Five particles with springs and Coulomb repulsion: the lowest level of each permutation symmetry

Five particles of equal mass move in the three-dimensional continuum at zero total momentum, with H = Σpᵢ²/2m + Σv(rᵢⱼ) over 10 pairs and v(r) = r² + 0.5/r. Units are ħ = m = 1. Functions of their positions are sorted by Young diagrams, from the symmetric [5] to the antisymmetric [1,1,1,1,1]. Bound the bottom E of the spectrum for each diagram. Which orderings follow?

Bounds and ranges are rounded outwards (lower ends down, upper ends up). Gaps come from the printed numbers.

Pairs. At zero total momentum H is the sum over pairs of ap² + v with a = 2/5 (Hall–Post), so an even pair is above that operator's lowest even level, and an odd pair above its lowest odd one. These are at least 2.562 and 3.624. On average, even pairs outnumber odd ones by the diagram's content, Σ(column − row).
Stars. H is also half the sum, over each choice of a central particle, of the others moving independently around it in ap² + v with a = 1/4 (Lévy-Leblond). They must fill its levels as if each column of the diagram were one kind of fermion. Let Fₙ be the sum of the lowest n states; labels such as 1p count the levels within a partial wave. A column of length n then contributes [(5 − n)Fₙ + nFₙ₋₁]/2. The lowest states are at or above 2.230 (1s) and 3.015 (1p ×3).
diagram | content | even, odd pairs | pairs: E ≥
[5] | 10 | 10, 0 | 25.62
[4,1] | 5 | 7.5, 2.5 | 28.27
[3,2] | 2 | 6, 4 | 29.86
[3,1,1] | 0 | 5, 5 | 30.93
[2,2,1] | −2 | 4, 6 | 31.99
[2,1,1,1] | −5 | 2.5, 7.5 | 33.58
[1,1,1,1,1] | −10 | 0, 10 | 36.24
Stars beat pairs for none of these; for [1,1,1,1,1] they give 2.5 F₄ ≥ 28.18.

Upper bounds come from one determinant for each column, a product that has exactly that symmetry because the columns fill nested sets of oscillator orbitals, the lowest being exp(−r²/2s), filled in the order x, y, z, xx, xy, xz, yy, …. With Q quanta, their internal kinetic energy is (Q + 6)/2s, and their potential energy is a sum of Talmi integrals Iₖ, the means of v in the densities r²ᵏ exp(−r²/2s). As v is convex in r², any tangent α + λr² lies below it, and that solvable problem bounds E from the same side (envelope theory). The gap to the best lower bound is relative to the trial state's kinetic energy.
diagram | Q | ⟨V⟩ | s | E ≤ | envelope: E ≥ | gap
[5] | 0 | 10I₀ | 0.375 | 25.77 | 23.94 | 1.9%
[4,1] | 1 | (15/2)I₀ + (5/2)I₁ | 0.363 | 28.42 | 26.76 | 1.6%
[3,2] | 2 | (23/4)I₀ + (7/2)I₁ + (3/4)I₂ | 0.354 | 31.15 | 29.65 | 11%
[3,1,1] | 2 | 5I₀ + 5I₁ | 0.353 | 31.05 | 29.65 | 1.1%
[2,2,1] | 3 | (7/2)I₀ + (11/2)I₁ + I₂ | 0.347 | 33.80 | 32.57 | 9.5%
[2,1,1,1] | 3 | (5/2)I₀ + (15/2)I₁ | 0.346 | 33.67 | 32.57 | 0.69%
[1,1,1,1,1] | 5 | (81/8)I₁ − (11/4)I₂ + (21/8)I₃ | 0.337 | 39.32 | 38.52 | 4.9%

What follows. The bounds order 19 of the 21 pairs of diagrams, through chains of these steps: [5] is below [4,1]; [4,1] is below [3,2] and [3,1,1]; [3,2] and [3,1,1] are below [2,2,1] and [2,1,1,1]; [2,2,1] and [2,1,1,1] are below [1,1,1,1,1]. The step from [5] to [4,1] costs between 2.50 and 2.80.